Exactly solvable pieces for the spin-1 Heisenberg model on the square-kagome lattice with the diagonals of its squares, J = (1, −1, 1/4)

Spins 1 sit on the infinite square-kagome lattice with the diagonals of its squares. Its 2D cell has six sites (A1 to A4, B1, B2), and B2(−1,0) is B2 shifted by (−1,0) cells. Each cell's 14 bonds form three symmetry classes:
class 1, J₁ = 1: A1–B1, A1–B2(−1,0), A2–B1(0,−1), A2–B2, A3–B1(0,−1), A3–B2(−1,0), A4–B1, A4–B2 (making a connected net)
class 2, J₂ = −1: A1–A3, A1–A4, A2–A3, A2–A4 (making squares)
class 3, J₃ = 1/4: A1–A2, A3–A4 (diagonals, making dimers)
H = Σ J Sᵢ·Sⱼ counts each bond once, with ħ = 1. Bound the ground-state energy per site, e.

Decimal bounds are rounded outwards (lower ones down, upper ones up). Gaps and percentages come from the printed numbers.

Let cₖ be the mean of ⟨S·S⟩ over class k. The classes have 4/3, 2/3 and 1/3 bonds per site, so e = (4/3)c₁ − (2/3)c₂ + (1/12)c₃. An operator inequality on a small piece, averaged over its symmetry copies, constrains c₁, c₂ and c₃ in any state. Minimizing e under such constraints gives a lower bound. A piece's sites are numbered as listed, and a sum of spins shares its letter with its quantum number.

Single bonds allow −2 ≤ c₁, c₂, c₃ ≤ 1, so e ≥ −7/2, with the optimum c = (−2, 1, −2).

Stars.
(a) On the three-arm star {A1, A2, B1, B2(−1,0)}, K = S₂+S₃+S₄ and T = S₁+K give S₁·K = (1/2)T(T+1) − (1/2)K(K+1) − 1, with minimum −4 at (K, T) = (3, 2) (next −3 at (2, 1), then −2 at (1, 0)). Its bonds 1–3, 1–4 (class 1) and 1–2 (class 3) give 2c₁ + c₃ ≥ −4, which the last optimum's −6 violates.
(b) On the four-arm star {B1, A1, A4, A2(0,1), A3(0,1)}, K = S₂+S₃+S₄+S₅ and T = S₁+K give S₁·K = (1/2)T(T+1) − (1/2)K(K+1) − 1, with minimum −5 at (K, T) = (4, 3) (next −4 at (3, 2), then −3 at (2, 1)). Its four bonds of class 1 give 4c₁ ≥ −5, which the last optimum's −8 violates.
By c₂ ≤ 1, (a) and (b), e = (2/3)(−c₂) + (1/12)(2c₁ + c₃) + (7/24)(4c₁) ≥ −2/3 − 1/3 − 35/24 = −59/24, now at c = (−5/4, 1, −3/2).

Simplices gain nothing, as c = (−5/4, 1, −3/2) still satisfies both inequalities kept for these pieces: 2c₁ + c₂ ≥ −3, from equal weights on the triangle {A1, A4, B1}; and 4c₂ + 2c₃ ≥ −4, from equal weights on the tetrahedron {A1, A2, A3, A4}.

Complete multipartite pieces gain nothing, as c = (−5/4, 1, −3/2) still satisfies all 4 inequalities kept for these pieces, which aren't listed here.

Pieces with weighted inner bonds.
(c) On the triangle {A1, A3, A4}, K = S₂+S₃ and T = S₁+K give −2S₁·K + S₂·S₃ = −T(T+1) + (3/2)K(K+1), with minimum −3 at (K, T) = (1, 2) and (2, 3) (next −2 at (0, 1), then 1 at (1, 1)). Its bonds 1–2, 1–3 (class 2) and 2–3 (class 3), counted with their weights, give −4c₂ + c₃ ≥ −3, which the last optimum's −11/2 violates.
By c₂ ≤ 1, (b) and (c), e = (1/3)(−c₂) + (1/3)(4c₁) + (1/12)(−4c₂ + c₃) ≥ −1/3 − 5/3 − 1/4 = −9/4, now at c = (−5/4, 1, 1).

Trial states give upper bounds.
Put B1 and B2 down and A1, A2, A3 and A4 up in every cell. Then 8 of 8, 0 of 4 and 0 of 2 bonds are antiparallel, so c = (−1, 1, 1) and e ≤ −23/12 < −1.9166.
On each antiparallel bond, with i up and j down, now apply exp(−2iθ SˣᵢSʸⱼ), and write s = sin θ, u = cos θ. These gates commute, and a partner of spin S shortens a site's mean spin by u^(2S). Summing 2S over a site's partners gives m = 4 (A1, A2, A3, A4) and 8 (B1, B2). With g = uᵐ⁻¹, a gated bond's ⟨S·S⟩ is multiplied by gᵢgⱼ + s(gᵢ + gⱼ), and any other's by u^(2S) for each partner that its ends don't share:
  c₁ = −u¹⁰ − su³ − su⁷
  c₂ = u⁴
  c₃ = u⁸
At s = 0.16, c ≈ (−1.1784, 0.9495, 0.9015) and e ≤ −2.1290.

Each row keeps the pieces above it, except in the last column. Gaps run from the exact fractions above to the −2.1290 of the gated state, relative to its magnitude.
pieces added | inequalities kept for these pieces (the strongest for each left side) | e ≥ | gap | e ≥ from these and single bonds
single bonds | 6 | −3.5000 | 64% | −3.5000
stars | 13 | −2.4584 | 15% | −2.4584
simplices | 2 | −2.4584 | 15% | −3.5000
complete multipartite pieces | 4 | −2.4584 | 15% | −3.5000
pieces with weighted inner bonds | 98 | −2.2500 | 5.7% | −2.2500
The last column also rests on:
  8c₁ + 2c₂ ≥ −8, from weights 2 (1–2, 1–3, 1–4, 1–5) and 1 (2–3, 4–5) on the bow tie {B1, A1, A4, A2(0,1), A3(0,1)}
  for pieces with weighted inner bonds, e = (2/3)(−c₂) + (1/12)(−4c₂ + c₃) + (1/6)(8c₁ + 2c₂) ≥ −2/3 − 1/4 − 4/3 = −9/4
Of the inequalities kept in all rows together, 111 aren't printed above, as no bound in the table needs them.

So −2.2500 ≤ e ≤ −2.1290. The gated state leaves slack 0.0505 in c₂ ≤ 1, 0.2864 in (b) and 0.1035 in (c). Multiplied by 1/3, 1/3 and 1/12, that is 14%, 79% and 7% of the gap of 0.1210. With e ≤ −2.1290, single bonds and the lettered inequalities force −1.250 ≤ c₁ ≤ −1.159; c₂ ≥ 0.637; c₃ ≥ −0.452. Separable pairs have c₁ ≥ −1, so there are entangled bonds in class 1.